Finite-size gap criteria for a 6-state chain with a matrix-product ground state

On an infinite chain with the states |0⟩, |1⟩, |2⟩, |3⟩, |4⟩, |5⟩, Ω has amplitudes ⋯A(s₁)A(s₂)⋯, where
A(0) = [[0,0,0], [0,0,0], [0,1,0]]
A(1) = [[0,0,0], [1,0,0], [0,1,0]]
A(2) = [[1,0,0], [0,1,0], [0,0,2]]
A(3) = [[0,0,1], [0,0,0], [0,0,0]]
A(4) = [[0,0,0], [0,0,0], [1,0,0]]
A(5) = [[0,0,0], [0,0,1], [0,0,0]]
In H = Σhᵢ, each h projects 2 adjacent sites on the kernel of their density matrix in Ω. Bound the bulk gap Δ.

All bounds are rounded outwards (lower ones down, upper ones up). The percentage width comes from the printed bounds, as does the percentage after “at least”, which is rounded down.

The entries of A(s₁)A(s₂) give the 2-site states that occur in Ω:
(1,1): |22⟩ + |34⟩
(1,2): |30⟩ + |31⟩
(1,3): |23⟩ + 2|32⟩
(2,1): |12⟩ + |21⟩ + |54⟩
(2,2): |22⟩ + |50⟩ + |51⟩
(2,3): |13⟩ + |25⟩ + 2|52⟩
(3,1): |01⟩ + |11⟩ + 2|24⟩ + |42⟩
(3,2): |02⟩ + |12⟩ + 2|20⟩ + 2|21⟩
(3,3): |05⟩ + |15⟩ + 4|22⟩ + |43⟩
They span 9 of 36 dimensions. Products of length 2 span all 3×3 matrices and 3 sites have exactly 9 zero-energy states. So on any longer stretch those differ only by their end indices, and Ω is the infinite chain's only one. The range of h is the orthogonal complement, spanned by these orthogonal vectors (squared norms in brackets):
φ₁ = |00⟩ (1); φ₂ = |03⟩ (1); φ₃ = |04⟩ (1); φ₄ = |10⟩ (1); φ₅ = |14⟩ (1); φ₆ = |33⟩ (1); φ₇ = |35⟩ (1); φ₈ = |40⟩ (1); φ₉ = |41⟩ (1); φ₁₀ = |44⟩ (1); φ₁₁ = |45⟩ (1); φ₁₂ = |53⟩ (1); φ₁₃ = |55⟩ (1)
φ₁₄ = |01⟩ − |11⟩ (2); φ₁₅ = |01⟩ + |11⟩ − |24⟩ (3); φ₁₆ = |01⟩ + |11⟩ + 2|24⟩ − 6|42⟩ (42)
φ₁₇ = |02⟩ + |12⟩ − |21⟩ (3); φ₁₈ = |02⟩ − |12⟩ + |54⟩ (3); φ₁₉ = 2|02⟩ − 3|20⟩ + 2|21⟩ − 2|54⟩ (21)
φ₂₀ = |05⟩ − |15⟩ (2); φ₂₁ = |50⟩ − |51⟩ (2); φ₂₂ = |05⟩ + |15⟩ − 2|43⟩ (6); φ₂₃ = 8|05⟩ + 8|15⟩ − 6|22⟩ + 6|34⟩ + 8|43⟩ + 3|50⟩ + 3|51⟩ (282)
φ₂₄ = |13⟩ − |25⟩ (2); φ₂₅ = |13⟩ + |25⟩ − |52⟩ (3)
φ₂₆ = 2|23⟩ − |32⟩ (5)
φ₂₇ = |30⟩ − |31⟩ (2)

H² is H plus anticommutators, and only those of overlapping terms can be negative. Projectors obey {h₁,h₂} ≥ −c(h₁ + h₂), where c² is the largest eigenvalue x < 1 of h₁h₂. Its distinct blocks with such an x above 0, with the inner products of the unnormalized vectors:
On the 20 states connected to |001⟩ h₁ and h₂ have ranks 16 and 16; (49x − 4)(x − 1)¹²(21609x³ − 8232x² + 820x − 16) = 0; x = 0.230
On the 28 states connected to |002⟩ h₁ and h₂ have ranks 20 and 20; x = 0.278
On the 33 states connected to |005⟩ h₁ and h₂ have ranks 23 and 22; x = 0.323
On the 27 states connected to |013⟩ h₁ and h₂ have ranks 17 and 17; x = 0.244
φ₈|1⟩, φ₉|1⟩, φ₁₀|2⟩, φ₁₄|4⟩, φ₁₅|4⟩, φ₁₆|4⟩ against |0⟩φ₅, |1⟩φ₅, |2⟩φ₁₀, |4⟩φ₁₄, |4⟩φ₁₅, |4⟩φ₁₆: [[0,0,0,1,1,1], [0,0,0,−1,1,1], [0,0,0,0,0,−6], [1,−1,0,0,0,0], [1,1,−1,0,0,0], [1,1,2,0,6,−12]]; (49x − 4)(x − 1)⁵ = 0; x = 4/49
On the 19 states connected to |023⟩ h₁ and h₂ have ranks 13 and 13; (x − 1)⁸(6958350x⁴ − 2754405x³ + 333487x² − 13044x + 152) = 0; x = 0.201
On the 18 states connected to |053⟩ h₁ and h₂ have ranks 12 and 13; (x − 1)⁸(497025x³ − 261949x² + 44296x − 2376) = 0; x = 0.229
φ₁₂|2⟩, φ₂₄|3⟩, φ₂₅|3⟩ against |1⟩φ₆, |2⟩φ₁₂, |5⟩φ₂₆: [[0,0,−1], [1,−1,0], [1,1,−2]]; (15x − 2)(x − 1)² = 0; x = 2/15
φ₇|4⟩, φ₂₆|0⟩, φ₂₆|1⟩, φ₂₇|2⟩ against |3⟩φ₁₇, |3⟩φ₁₈, |3⟩φ₁₉, |2⟩φ₂₇: [[0,1,−2,0], [0,0,3,2], [1,0,−2,−2], [0,2,2,0]]; (x − 1)²(525x² − 145x + 4) = 0; x = (29 + √505)/210
φ₆|2⟩, φ₂₆|3⟩ against |2⟩φ₆, |3⟩φ₂₆: [[0,−1], [2,−2]]; (25x − 4)(x − 1) = 0; x = 4/25
φ₇|2⟩, φ₂₆|5⟩, φ₂₇|3⟩ against |3⟩φ₂, |2⟩φ₇, |3⟩φ₂₄, |3⟩φ₂₅: [[0,0,0,−1], [0,2,1,−1], [1,0,−1,−1]]; (60x − 13)(x − 1)² = 0; x = 13/60
So c ≤ 0.569: H² ≥ (1 − 2c)H has coefficient −0.138 and fails.

Finite-size criteria. Let εₘ be the least nonzero level of m consecutive terms. Here ε₃ ≥ 0.3241, so for weights wⱼ the translates of (Σwⱼhⱼ)² sum to at least ε₃(Σwⱼ)²H/3, by Cauchy–Schwarz. That sum counts the products of terms n apart with weight qₙ = Σwⱼwⱼ₊ₙ. Compared with q₁H², it lacks only products of commuting terms, which are ≥ 0, and h² = h bounds its excess.
Knabe's flat weights: w = (1, 1, 1), q = (3, 2, 1), so 2H² + H ≥ (3²/3)·0.3241H, which is empty unless ε₃ > 1/3.
Gosset and Mozgunov's j(m + 1 − j): w = (3, 4, 3), q = (34, 24, 9), so 24H² + 10H ≥ (10²/3)·0.3241H, and Δ ≥ 0.0334.

The transfer map E(X) = ΣA(s)XA(s)ᵀ is [[1,0,1], [1,1,1], [1,2,4]] on X₁₁,X₂₂,X₃₃, [[1,0], [1,2]] on X₁₂,X₂₃ (likewise transposed) and 2 on X₁₃ (likewise transposed). From (x − 1)²(x − 2)⁴(x³ − 6x² + 6x − 3) = 0 its top eigenvalue is λ = 4.901, with left eigenvector L = diag(1, 1.322, 2.578) and right R = diag(1, 1.256, 3.901). The next in modulus is 2, so the correlation length is 1.12.

Upper bound. Superpose, with phases zˣ = e^(ikx), the states in which site x has B in place of A, where B(0) = 2e₃₃, B(1) = 3e₃₃, B(2) = e₁₂ + 3e₂₃, B(3) = 0, B(4) = 0, B(5) = e₁₃ in matrix units eᵢⱼ. A term of H feels only the copies with B under it, and each φ with N ≠ 0 contributes (from unrounded λ, L and R, here and below):
φ | N = ⟨φ|BA + zAB⟩ | tr(N†LNR)/‖φ‖²
φ₁ | 2e₃₂ | 12.958
φ₃ | 2e₃₁ | 10.314
φ₄ | 3e₃₂ | 29.156
φ₅ | 3e₃₁ | 23.206
φ₁₁ | ze₃₃ | 10.058
φ₁₄ | −e₃₂ | 1.6198
φ₁₅ | −3e₂₁ + 5e₃₂ | 30.962
φ₁₆ | 6e₂₁ + (5−6z)e₃₂ | 5.8382 − 4.6279 cos k
φ₁₇ | −e₁₁ + (−3+z)e₂₂ + 10e₃₃ | 341.12 − 3.3221 cos k
φ₁₈ | e₁₁ − ze₂₂ − 2e₃₃ | 14.297
φ₁₉ | −3e₂₂ + (8+6z)e₃₃ | 48.605 + 45.977 cos k
φ₂₀ | −ze₂₃ | 2.5785
φ₂₁ | −ze₂₃ | 2.5785
φ₂₂ | ze₂₃ | 0.85949
φ₂₃ | −6ze₁₂ + (−36+5z)e₂₃ | 24.318 − 6.5833 cos k
φ₂₄ | (−1−z)e₁₃ | 3.9006 + 3.9006 cos k
φ₂₅ | (−1+z)e₁₃ | 2.6004 − 2.6004 cos k
φ₂₇ | −ze₁₃ | 1.9503
The sum 566.9 + 32.74 cos k, over λ²tr(LR) = 305.4, is the energy per site: 1.963 at k = 0. Copies 0,1,2,3 sites apart overlap by 2.93, 1.31, 0.589, 0.251, and the Fourier sum of all overlaps is the squared norm per site, 7.579. So Δ ≤ 0.260. The single mode Σₓe^(ikx)(Oₓ − ⟨O⟩)Ω with O = |2⟩⟨5| and k = 0 gives 0.374. Optimizing B on 1, 2 sites (45, 270 parameters, 0.2 s) gives Δ ≤ 0.229, 0.226 at k = 0.

The lower bounds from each length follow, except Knabe's, which is never positive. A semidefinite program also finds a γ for which H² − γH splits into positive m-term pieces and positive distant products, so Δ ≥ γ.
m | largest matrix | εₘ ≥ | Gosset–Mozgunov | unknowns in the program | γ | seconds
2 | 33 | 0.4318 | none | 40 | 0.0696 | 0.2
3 | 171 | 0.3241 | 0.0334 | 1838 | 0.189 | 5

So 0.189 ≤ Δ ≤ 0.226, a width of 16% of the upper bound. The level ε₃ exceeds Δ by at least 43%.

Multiplying A(5) by t and rebuilding h gives these brackets, from γ on 3 terms and B on 1 site:
t | correlation length | Δ
1/3 | 1.23 | 0.0517 to 0.119
1/2 | 1.21 | 0.0981 to 0.148
1 | 1.12 | 0.189 to 0.229
2 | 0.922 | 0.276 to 0.318
3 | 0.797 | 0.286 to 0.352